A Schur complement for the quantum dimer model on a graph of twelve sites and 22 bonds

The bonds ⟨ij⟩ are 1–2, 1–3, 2–3, 2–4, 3–4, 3–5, 3–6, 4–6, 4–7, 5–6, 5–8, 6–7, 6–8, 6–9, 7–9, 7–10, 8–9, 8–11, 8–12, 9–10, 9–12, 11–12. The states are the coverings of all sites by disjoint bonds. Each way of re-pairing two dimers has amplitude −t, and adds v to the energy of the covering that allows it. Enclose the lowest eigenvalue E₀ for
  (a) t = 1; v = −2
  (b) t = 1; v = 2

Bounds, including intermediate ones, are rounded outwards (lower ones down, upper ones up). Percentages come from the rounded numbers as printed.

(a) No off-diagonal element is positive, so by Perron–Frobenius some ground state is nonnegative and has every symmetry. The amplitudes are ψ₁ on [1–2 3–4 5–6 7–10 8–9 11–12], ψ₂ on [1–2 3–4 5–6 7–10 8–11 9–12], ψ₃ on [1–2 3–4 5–8 6–7 9–10 11–12], ψ₄ on [1–2 3–4 5–8 6–9 7–10 11–12], ψ₅ on [1–2 3–5 4–6 7–10 8–9 11–12], ψ₆ on [1–2 3–5 4–6 7–10 8–11 9–12], ψ₇ on [1–2 3–5 4–7 6–8 9–10 11–12], ψ₈ on [1–2 3–6 4–7 5–8 9–10 11–12], ψ₉ on [1–3 2–4 5–6 7–10 8–9 11–12], ψ₁₀ on [1–3 2–4 5–6 7–10 8–11 9–12], ψ₁₁ on [1–3 2–4 5–8 6–7 9–10 11–12], ψ₁₂ on [1–3 2–4 5–8 6–9 7–10 11–12]. On the amplitudes, H acts as
  (Hψ)₁ = −8ψ₁ − ψ₂ − ψ₄ − ψ₅ − ψ₉
  (Hψ)₂ = −ψ₁ − 6ψ₂ − ψ₆ − ψ₁₀
  (Hψ)₃ = −6ψ₃ − ψ₄ − ψ₈ − ψ₁₁
  (Hψ)₄ = −ψ₁ − ψ₃ − 6ψ₄ − ψ₁₂
  (Hψ)₅ = −ψ₁ − 4ψ₅ − ψ₆
  (Hψ)₆ = −ψ₂ − ψ₅ − 4ψ₆
  (Hψ)₇ = −2ψ₇ − ψ₈
  (Hψ)₈ = −ψ₃ − ψ₇ − 4ψ₈
  (Hψ)₉ = −ψ₁ − 6ψ₉ − ψ₁₀ − ψ₁₂
  (Hψ)₁₀ = −ψ₂ − ψ₉ − 4ψ₁₀
  (Hψ)₁₁ = −ψ₃ − 4ψ₁₁ − ψ₁₂
  (Hψ)₁₂ = −ψ₄ − ψ₉ − ψ₁₁ − 6ψ₁₂

Single out ψ₁, which has the lowest diagonal entry. Call its index a, and write Hₐₖ for the coefficient of ψₖ in (Hψ)ₐ. The block Q of the other amplitudes has no positive off-diagonal element. So for any positive vector u, it exceeds the diagonal matrix of the ratios dₖ = (Qu)ₖ/uₖ by a sum of squares. Eliminating those amplitudes then proves H ≥ E, if E is below every dₖ and Σₖ HₐₖHₖₐ/(dₖ − E) ≤ Hₐₐ − E. With u = (1, …, 1) the ratios are −8, −9, −8, −5, −6, −3, −6, −8, −6, −6, −9, and E = −9.84 passes:
  1/(−8 + 9.84) + 1/(−8 + 9.84) + 1/(−5 + 9.84) + 1/(−8 + 9.84) ≤ 1.8371 ≤ −8 + 9.84 = 1.84.

With u = (4, 2, 4, 2, 2, 1, 1, 4, 2, 1, 3) the ratios are −7, −9, −29/4, −5, −7, −3, −7, −29/4, −8, −9, −9, and E = −9.51 passes:
  1/(−7 + 9.51) + 1/(−29/4 + 9.51) + 1/(−5 + 9.51) + 1/(−29/4 + 9.51) ≤ 1.5051 ≤ −8 + 9.51 = 1.51.

For an upper bound, ψ = (26, 10, 4, 11, 5, 3, 0, 1, 11, 4, 2, 7) has Hψ = (−245, −93, −38, −103, −49, −27, −1, −8, −103, −37, −19, −66) and ⟨H⟩ = (−6370 − 930 − 152 − 1133 − 245 − 81 − 8 − 1133 − 148 − 38 − 462)/(676 + 100 + 16 + 121 + 25 + 9 + 1 + 121 + 16 + 4 + 49) = −5350/569 ≤ −9.4024. Second-order perturbation theory, Hₐₐ − Σₖ HₐₖHₖₐ/(Hₖₖ − Hₐₐ), gives −8 − 1/2 − 1/2 − 1/4 − 1/2 = −9.75, provably too low.

Hence −9.51 ≤ E₀ ≤ −9.4024, a gap of 7.7% of the trial energy's depth below the best unsymmetrized configuration (at −8). Numerically (uncertified) E₀ ≈ −9.4043, so the lower bound has 98% of the slack.

(b) Now
  (Hψ)₁ = 8ψ₁ − ψ₂ − ψ₄ − ψ₅ − ψ₉
  (Hψ)₂ = −ψ₁ + 6ψ₂ − ψ₆ − ψ₁₀
  (Hψ)₃ = 6ψ₃ − ψ₄ − ψ₈ − ψ₁₁
  (Hψ)₄ = −ψ₁ − ψ₃ + 6ψ₄ − ψ₁₂
  (Hψ)₅ = −ψ₁ + 4ψ₅ − ψ₆
  (Hψ)₆ = −ψ₂ − ψ₅ + 4ψ₆
  (Hψ)₇ = 2ψ₇ − ψ₈
  (Hψ)₈ = −ψ₃ − ψ₇ + 4ψ₈
  (Hψ)₉ = −ψ₁ + 6ψ₉ − ψ₁₀ − ψ₁₂
  (Hψ)₁₀ = −ψ₂ − ψ₉ + 4ψ₁₀
  (Hψ)₁₁ = −ψ₃ + 4ψ₁₁ − ψ₁₂
  (Hψ)₁₂ = −ψ₄ − ψ₉ − ψ₁₁ + 6ψ₁₂

Single out ψ₇. With u = (1, …, 1) the ratios are 4, 3, 3, 3, 2, 2, 3, 3, 2, 2, 3, and E = 1.38 passes:
  1/(3 − 1.38) ≤ 0.6173 ≤ 2 − 1.38 = 0.62.

With u = (1, 1, 1, 1, 1, 1, 2, 1, 1, 1, 1) the ratios are 4, 3, 2, 3, 2, 2, 7/2, 3, 2, 2, 3, and E = 1.5 passes:
  1/(7/2 − 1.5) ≤ 0.5000 ≤ 2 − 1.5 = 0.5.

For an upper bound, ψ = (0, 0, 4, 1, 0, 0, 30, 14, 0, 0, 2, 1) has Hψ = (−1, 0, 7, 1, 0, 0, 46, 22, −1, 0, 3, 3) and ⟨H⟩ = (28 + 1 + 1380 + 308 + 6 + 3)/(16 + 1 + 900 + 196 + 4 + 1) = 863/559 ≤ 1.5439. Second-order perturbation theory gives 2 − 1/2 = 1.5, within the bounds.

Hence 1.5 ≤ E₀ ≤ 1.5439, a gap of 9.6% of the trial energy's depth below the best unsymmetrized configuration (at 2). Numerically E₀ ≈ 1.5427, so the lower bound has 97% of the slack.